Lowest level of a quantum-well structure with 150 meV barriers

In this cross-section the outer rectangles reach to infinity. The inner columns are 4, 4 and 4 nm wide, and the inner rows, from the top, 4 and 6 nm high.

  1   [2]   3    4    5
  6   [7]   8   [9]  10
 11  [12] [13] [14] [15]
 16   17  [18]  19   20

Brackets mark the well material, with V = 0 and effective mass m = 0.067. Elsewhere V = 150 meV and m = 0.084. Bound the lowest level E of −∇·c∇ + V in the plane, where c = (38.1/m) meV·nm², and its binding energy below the continuum of the quantum wells. Then bound the probabilities of some well-occupied rectangles.

Bounds, including those on the binding energy and probabilities, are rounded outwards (lower ones down, upper ones up). Gaps, binding energies and the probabilities' ranges come from the printed bounds.

In meV and nm, c = 568.7 in the well and 453.6 outside. Motion along any one column or row costs at least that line's one-dimensional lowest level ε.

line | well widths | ε ≥
column 1, 6, 11, 16 | no well | 150
column 2, 7, 12, 17 | unbounded | 0
column 3, 8, 13, 18 | unbounded | 0
column 4, 9, 14, 19 | 10 nm | 26.9
column 5, 10, 15, 20 | 6 nm | 50.7
row 1, 2, 3, 4, 5 | 4 nm | 75.2
row 6, 7, 8, 9, 10 | 4 nm and 4 nm | 67.5
row 11, 12, 13, 14, 15 | unbounded | 0
row 16, 17, 18, 19, 20 | 4 nm | 75.2

The outermost lines put the continuum's edge between 50.7143 and 50.7144. With ε as the potential along the other axis, and the smaller c throughout, the adiabatic bound is E ≥ 22.1 by columns and 33.5 by rows. Hard walls around a 6 nm strip give E ≤ 568.7×π²/36 ≤ 156.0, too high to show binding.

Hersch's method gives each shared border its own number p, and adds p∫ψ² over that border to the energy on one side and −p∫ψ² on the other, which changes nothing in total. Each rectangle then separates into intervals with these Robin coefficients at their ends (c∂ψ/∂n + pψ = 0), and E is at least the lowest rectangle's level. The table gives each interval's two coefficients and its ground state, with rounded constants and coordinates measured within the rectangle, and adds up the exact levels, each rounded down.

rectangle | x ends: ground state | y ends: ground state | level ≥
1 | (open, −200): exp(0.441x) | (−86, open): exp(−0.190y) | 150 − 88.2 − 16.4 = 45.4
2 | (200, 140): cos(0.350x − 0.79) | (−118, open): exp(−0.208y) | 69.7 − 24.5 = 45.2
3 | (−140, −86): cosh(0.394(4−x) − 0.52) | (−124, open): exp(−0.273y) | 150 − 70.6 − 33.9 = 45.5
4 | (86, 120): cos(0.312x − 0.55) | (−260, open): exp(−0.573y) | 150 + 44.2 − 149.1 = 45.1
5 | (−120, open): exp(−0.265x) | (−182, open): exp(−0.401y) | 150 − 31.8 − 73.1 = 45.1
6 | (open, −222): exp(0.489x) | (−38, 86): sin(0.0962(4−y) + 0.47) | 150 − 108.7 + 4.1 = 45.4
7 | (222, 72): cos(0.317x − 0.89) | (−92, 118): sinh(0.145(4−y) + 0.86) | 57.1 − 11.9 = 45.2
8 | (−72, −110): cosh(0.344x − 0.50) | (−150, 124): cosh(0.335(4−y) + 1.1) | 150 − 53.7 − 51.1 = 45.2
9 | (110, 98): cos(0.285x − 0.60) | (−94, 260): sinh(0.0433(4−y) + 0.095) | 46.1 − 1.1 = 45.0
10 | (−98, open): exp(−0.216x) | (−194, 182): cosh(0.429(4−y) + 1.7) | 150 − 21.2 − 83.4 = 45.4
11 | (open, −238): exp(0.525x) | (136, 38): cos(0.218y − 0.94) | 150 − 124.9 + 21.5 = 46.6
12 | (238, −58): sin(0.159x + 0.36) | (132, 92): cos(0.232y − 0.79) | 14.4 + 30.6 = 45.0
13 | (58, −4): cos(0.143x − 0.62) | (102, 150): cos(0.243y − 0.64) | 11.5 + 33.6 = 45.1
14 | (4, 48): cos(0.144x − 0.049) | (162, 94): cos(0.243y − 0.86) | 11.8 + 33.6 = 45.4
15 | (−48, open): exp(−0.0844x) | (216, 194): cos(0.295y − 0.91) | −4.1 + 49.4 = 45.3
16 | (open, −170): exp(0.375x) | (open, −136): exp(0.300y) | 150 − 63.8 − 40.8 = 45.4
17 | (170, −172): cosh(0.379x + 2.5) | (open, −132): exp(0.291y) | 150 − 65.4 − 38.5 = 46.1
18 | (172, 130): cos(0.334x − 0.74) | (open, −102): exp(0.179y) | 63.4 − 18.3 = 45.1
19 | (−130, 30): cosh(0.318(4−x) + 0.21) | (open, −162): exp(0.357y) | 150 − 45.9 − 57.9 = 46.2
20 | (−30, open): exp(−0.0661x) | (open, −216): exp(0.476y) | 150 − 2.0 − 102.9 = 45.1

Hence E ≥ 45.0, set by rectangles 9 and 12. Subdividing tightens this. Each row below uses the optimal p on its grid for the lower bound, and Rayleigh–Ritz with piecewise biquadratic functions for the upper one. Those end in exponential tails.

parts per inner side | per open side | numbers p | lower | upper | gap/binding | time
1 | 1 | 31 | 45.38 | 48.50 | 71% | 8 ms
2 | 2 | 142 | 46.04 | 46.60 | 13% | 30 ms
4 | 4 | 604 | 46.230 | 46.314 | 1.9% | 60 ms
8 | 8 | 2488 | 46.283 | 46.305 | 0.50% | 0.3 s
16 | 17 | 10676 | 46.2982 | 46.3034 | 0.12% | 1.6 s

It binds by 4.4109 to 4.4162 meV (the table divides by the first), where the adiabatic bound allows 17.3 and the certificate 5.8.

Add a potential ±v where the ground state has probability P. As a trial state it gives E(±v) ≤ E ± vP, so with E ≤ 46.3034, Hersch's lower bounds on E(+v) and E(−v) confine P.

place | v | E(+v) ≥ | E(−v) ≥ | proved range of P | best trial state
15 | 1 | 46.5212 | 46.0277 | 21.7% to 27.6% | 24.7%
14 | 2 | 46.6862 | 45.8690 | 19.1% to 21.8% | 20.4%
13 | 2 | 46.6649 | 45.8866 | 18.0% to 20.9% | 19.4%
12 | 2 | 46.4474 | 46.1117 | 7.2% to 9.6% | 8.4%
the barrier | 5 | 46.9397 | 45.6076 | 12.7% to 14.0% | 13.3%